An exciton in a dielectric quantum well

Both carriers lie in the midplane of a slab of width L = 0.5, with 3/2 times its surroundings' permittivity, so v = 1/r + 2Σ 0.2ⁿ/√(r² + 0.25n²) over n ≥ 1. In excitonic units the relative motion in the continuum plane has H = −½∇² + V, with V = −v. Enclose E, the second level with angular momentum m = 2.

Bounds are rounded outwards (lower ones down, upper ones up), and coefficients so as to lower each tangent and raise the parabola. Gaps and percentages come from the printed numbers.

On radial functions, with measure r dr, H = −½(d²/dr² + (1/r)d/dr) + 2/r² + V. Near 0, v ≈ 1/r + 0.8926, and far out v ≈ 1.5/r − (15/128)/r³. Since V ≥ −1.5/r, the Coulomb level with one node, n = 7/2, gives E ≥ −1.5²/(2·3.5²) = −9/98. V is convex in 1/r, so it lies above its tangent at r = 8.2, −0.0005 − 1.495/r. Hence E ≥ −0.0005 − 1.495²/(2·3.5²) ≥ −0.0918. V is concave in r², so it lies below the parabola −0.1405 + 0.000183r² that touches at r = 16. Its frequency is ω = √0.000366, so E ≤ −0.1405 + 5ω ≤ −0.0448.

Some values, each from the unrounded v:
r | r·v | V | tangent | parabola
0.3 | 1.23 | −4.11 | −4.98 | −0.140
1 | 1.42 | −1.42 | −1.50 | −0.140
3 | 1.49 | −0.496 | −0.499 | −0.139
6 | 1.50 | −0.249 | −0.250 | −0.134
8 | 1.50 | −0.187 | −0.187 | −0.129
10 | 1.50 | −0.150 | −0.150 | −0.122
20 | 1.50 | −0.0750 | −0.0753 | −0.0673
30 | 1.50 | −0.0500 | −0.0503 | 0.0242
60 | 1.50 | −0.0250 | −0.0254 | 0.518

Temple's E ≥ ⟨H⟩ − variance/(ρ − ⟨H⟩) needs a floor ρ under all but two levels of m = 2. The tangent at r = 13, with n = 9/2, gives −0.0002 − 1.498²/(2·4.5²) ≥ −0.0557. That is used as ρ.

Lehmann's and Ritz's bounds from r² (1 + (α − 0.4)r)exp(−αr), with a geometric sequence of α chosen afresh in each row. The moments (uncertified) are Ritz's, and the variance is that of the mixture with the highest Temple bound. Gaps are relative to the binding at the best upper bound.
functions | first α | ratio | ⟨r⟩ | ⟨v⟩ | variance | lower | upper | gap/binding | seconds, given the α
2 | 0.39 | 1.5 | 10.9 | 0.180 | 1.0e-4 | −0.0937 | −0.0906 | 0.034 | 0.01
3 | 0.39 | 1.5 | 10.8 | 0.185 | 4.2e-5 | −0.0918 | −0.0906 | 0.013 | 0.01
4 | 0.4 | 1.5 | 10.9 | 0.184 | 7.6e-6 | −0.09096 | −0.09079 | 0.0019 | 0.01
6 | 0.4 | 1.3 | 11.1 | 0.180 | 7.1e-8 | −0.0908910 | −0.0908891 | 2.1e-5 | 0.02
9 | 0.4 | 1.3 | 11.1 | 0.180 | 7.0e-9 | −0.090889193 | −0.090889139 | 5.9e-7 | 0.02

So −0.090889193 ≤ E ≤ −0.090889139. Half of the variance comes from r < 1.6 with two functions, and from r < 18 with 9. Relative to the binding energy, the earlier lower bounds fall short of the best upper one by 1.0% (Coulomb) and 1.0% (tangent).

Varying L:
L | tangent | parabola | lower | upper
0.175 | −0.092 | −0.0449 | −0.091697 | −0.091694
0.35 | −0.0919 | −0.0448 | −0.091325 | −0.091324
0.5 | −0.0918 | −0.0448 | −0.090890 | −0.090889
0.7 | −0.0916 | −0.0447 | −0.090205 | −0.090204
1.4 | −0.0906 | −0.0446 | −0.087485 | −0.087484